Casimir bounds for Fe₆ as a sulfide-bridged prismane

Sites 1, 4 are Fe²⁺ (s = 2); sites 2, 3, 5, 6 are Fe³⁺ (s = 5/2). H = Σ J Sᵢ·Sⱼ over 12 bonds (model values, cm⁻¹):
J = 400 on 5–6
J = 250 on 1–2, 1–6, 3–4, 4–5
J = 200 on 1–3, 2–3, 2–4, 2–6, 3–5
J = 150 on 1–5, 4–6
Bound E₀, the lowest of its 32,400 energies, by splitting H into solvable pieces.

Bounds are rounded outwards (lower ones down, upper ones up). Gaps, the slack and its shares come from the printed numbers.

If H is a sum of pieces, E₀ is at least the sum of their lowest eigenvalues. S(A) sums the spins on the sites A, so S(A)² = Σ s(s+1) + 2Σ Sᵢ·Sⱼ. Two such spins of sizes a and b, coupled to c (written a ⊗ b → c), have S(A)·S(B) = [c(c+1) − a(a+1) − b(b+1)]/2. Images are under (1 4)(2 3)(5 6).

Minimizing each bond, E₀ ≥ −4×250×2×(5/2 + 1) − 2×200×2×(5/2 + 1) − 2×150×2×(5/2 + 1) − 3×200×(5/2)×(5/2 + 1) − 400×(5/2)×(5/2 + 1) = −20650. That would need S₂·S(1,3,4,6) = −2×7 − 2×8.75 = −31.5, below its minimum −25.

A star is a site with some of its neighbours. A linear program shares the couplings among stars:
  150 S₁·S(2,3,5,6) ≥ −150×2×(10 + 1) = −3300; likewise S₄·S(2,3,5,6)
  50 S₂·S(1,3,4,6) ≥ −50×(5/2)×(9 + 1) = −1250; likewise S₃·S(1,2,4,5)
  50 S₂·S(1,3,6) ≥ −50×(5/2)×(7 + 1) = −1000; likewise S₃·S(2,4,5)
  100 S₅·S(3,6) ≥ −100×(5/2)×(5 + 1) = −1500; likewise S₆·S(2,5)
  100 S₅·S(4,6) ≥ −100×(5/2)×(9/2 + 1) = −1375; likewise S₆·S(1,5)
Pairs in several pieces get their full J: 150 + 2×50 = 250 on 1–2; 150 + 50 = 200 on 1–3; 150 + 100 = 250 on 1–6; 4×50 = 200 on 2–3; 100 + 2×50 = 200 on 2–6; 4×100 = 400 on 5–6 (and pairs equivalent by symmetry). So E₀ ≥ −2×3300 − 2×1250 − 2×1000 − 2×1500 − 2×1375 = −16850. No weights do better: ⟨Sᵢ·Sⱼ⟩ = −7 on 1–2, 3–4; −5 on 1–3, 1–5, 1–6, 2–4, 4–5, 4–6; −6.75 on 2–3; −6.25 on 2–6, 3–5; −8.75 on 5–6 obeys all such inequalities at this energy. But it makes S(1,2,3)² = 23.5 + 2×(−7 − 5 − 6.75) = −14, below its minimum 0.

Adding triangles:
  50 S(1,2,3)² ≥ 0; likewise S(2,3,4)²
  75 S(1,2,6)² ≥ 0; likewise S(3,4,5)²
  25 S(1,3,5)² ≥ 0; likewise S(2,4,6)²
  50 S(1,5,6)² ≥ 0; likewise S(4,5,6)²
  50 S₁·S₃ ≥ −50×2×(5/2 + 1) = −350; likewise S₂·S₄
  200 S₅·S₆ ≥ −200×(5/2)×(5/2 + 1) = −1750
Pairs in several pieces get their full J: 150 + 100 = 250 on 1–2, 1–6; 100 + 2×50 = 200 on 1–3; 100 + 50 = 150 on 1–5; 2×100 = 200 on 2–3; 150 + 50 = 200 on 2–6; 200 + 2×100 = 400 on 5–6 (and pairs equivalent by symmetry). Subtract the squares' s(s+1) terms, 400×6 + 800×8.75 = 9400. So E₀ ≥ −2×350 − 1750 − 9400 = −11850. Bicliques such as S(1,4)·S(2,3,5,6) gain nothing.

S(A)², S(B)² and S(A)·S(B) commute, so mixed pieces are solvable too, bonded or not:
  58 S₅·S(1,3,4,6) + 14 S(1,3,4,6)² is least at 5/2 ⊗ 5 → 5/2: 58×(−15) + 14×30 = −450 [2 images]
  26 S₁·S(2,3,6) + 5 S(2,3,6)² is least at 2 ⊗ 9/2 → 5/2: 26×(−11) + 5×24.75 = −162.25 [2 images]
  2 S(1,3)·S(2,5) + 3 S(1,3)² − 46 S(2,5)² is least at 3/2 ⊗ 5 → 7/2: 2×(−9) + 3×3.75 − 46×30 = −1386.75 [2 images]
  140 S(1,4)·S(2,3) − 28 S(1,4)² + 88 S(2,3)² is least at 4 ⊗ 3 → 1: 140×(−15) − 28×20 + 88×12 = −1604
  8 S(1,4)·S(5,6) + 12 S(5,6)² is least at 4 ⊗ 1 → 3: 8×(−5) + 12×2 = −16
  130 S₅·S(3,4,6) + 27 S(3,4,6)² is least at 5/2 ⊗ 6 → 7/2: 130×(−17.5) + 27×42 = −1141 [2 images]
Pairs in several pieces get their full J: 140 + 54 + 28 + 26 + 2 = 250 on 1–2; 140 + 28 + 26 + 6 = 200 on 1–3; 2×28 − 56 = 0 on 1–4; 58 + 54 + 28 + 8 + 2 = 150 on 1–5; 130 + 58 + 28 + 26 + 8 = 250 on 1–6; 176 + 2×10 + 2×2 = 200 on 2–3; 54 + 28 + 10 − 92 = 0 on 2–5; 130 + 58 + 10 + 2 = 200 on 2–6; 2×130 + 2×58 + 24 = 400 on 5–6 (and pairs equivalent by symmetry). Subtract the squares' s(s+1) terms, 216×8.75 + 60×6 = 2250. So E₀ ≥ −2×450 − 2×162.25 − 2×1386.75 − 1604 − 16 − 2×1141 − 2250 = −10150.

Any state's mean energy bounds E₀ from above. A collinear state with 3, 4, 6 down frustrates 1–2, 1–5, 3–4, 4–6 and gives −2500 − 5×1250 − 2×1000 + 2×750 + 2×1250 = −6750. In a coupled state Sᵢ acts as gᵢS(A) (projection theorem), with g = 1 at first. Joining A to B adds the energy K times the product S(A)·S(B), where K = Σ J gᵢgⱼ over the bonds between them:
  Align S(1,4) to 4: g = 1/2.
  Align S(2,5) to 5: g = 1/2.
  Align S(3,6) to 5: g = 1/2.
  S(1,4) with S(2,5), 4 ⊗ 5 → 5: product (30 − 20 − 30)/2 = −10, K = 2×250×(1/2)×(1/2) + 150×(1/2)×(1/2) + 200×(1/2)×(1/2) = 212.5, energy −2125; g scales by (20 − 10)/30 = 1/3 and 2/3.
  S(1,2,4,5) with S(3,6), 5 ⊗ 5 → 0: product (0 − 30 − 30)/2 = −30, K = 200×(1/6)×(1/2) + 2×250×(1/6)×(1/2) + 3×200×(1/3)×(1/2) + 150×(1/6)×(1/2) + 400×(1/3)×(1/2) = 237.5, energy −7125.
So E₀ ≤ −2125 − 7125 = −9250, with S = 0.

method | certified E₀ | relative gap to −9613.2
12 bonds | ≥ −20650.0 | 115%
+ 66 stars | ≥ −16850.0 | 75%
+ 8 triangles | ≥ −11850.0 | 23%
+ 30 bicliques | ≥ −11850.0 | 23%
10 pieces as above | ≥ −10150.0 | 5.6%
best mixed pieces found (<0.1 s) | ≥ −10146.7 | 5.5%
SDP, ⟨O†O⟩ ≥ 0 for O linear in the spins (9 moments, <0.1 s) | ≥ −11214.4 | 17%
SDP, O quadratic (75 moments, <0.1 s) | ≥ −9643.9 | 0.32%
collinear | ≤ −6750.0 | 30%
coupled | ≤ −9250.0 | 3.8%
diagonalization (blocks ≤ 470, 0.2 s) | −9613.3 to −9613.2 | 0

Uncertified ⟨Sᵢ·Sⱼ⟩, averaged over images, in the ground state (coupled state in brackets): −2.70 (−2.50) on 1–2, −4.32 (−2.50) on 1–3, −0.30 (−2.50) on 1–5, −2.41 (−2.50) on 1–6, −2.70 (−5.00) on 2–3, −4.74 (−5.00) on 2–6, −7.01 (−5.00) on 5–6. The last split's slack, −9613.2 + 10150 = 536.8, divides among its pieces by how far their means in that state (from unrounded correlations) exceed their minima:
piece | mean | minimum | share with images
130 S₅·S(3,4,6) + 27 S(3,4,6)² | −1060 | −1141 | 30%
140 S(1,4)·S(2,3) − 28 S(1,4)² + 88 S(2,3)² | −1446 | −1604 | 29%
2 S(1,3)·S(2,5) + 3 S(1,3)² − 46 S(2,5)² | −1333 | −1386.75 | 20%
26 S₁·S(2,3,6) + 5 S(2,3,6)² | −131 | −162.25 | 12%
58 S₅·S(1,3,4,6) + 14 S(1,3,4,6)² | −434 | −450 | 6%
8 S(1,4)·S(5,6) + 12 S(5,6)² | −2 | −16 | 3%

Diagonalization finds S = 0 for the ground state. It puts other total spins, led by 1, above −9461.2, so at least 152 cm⁻¹ higher.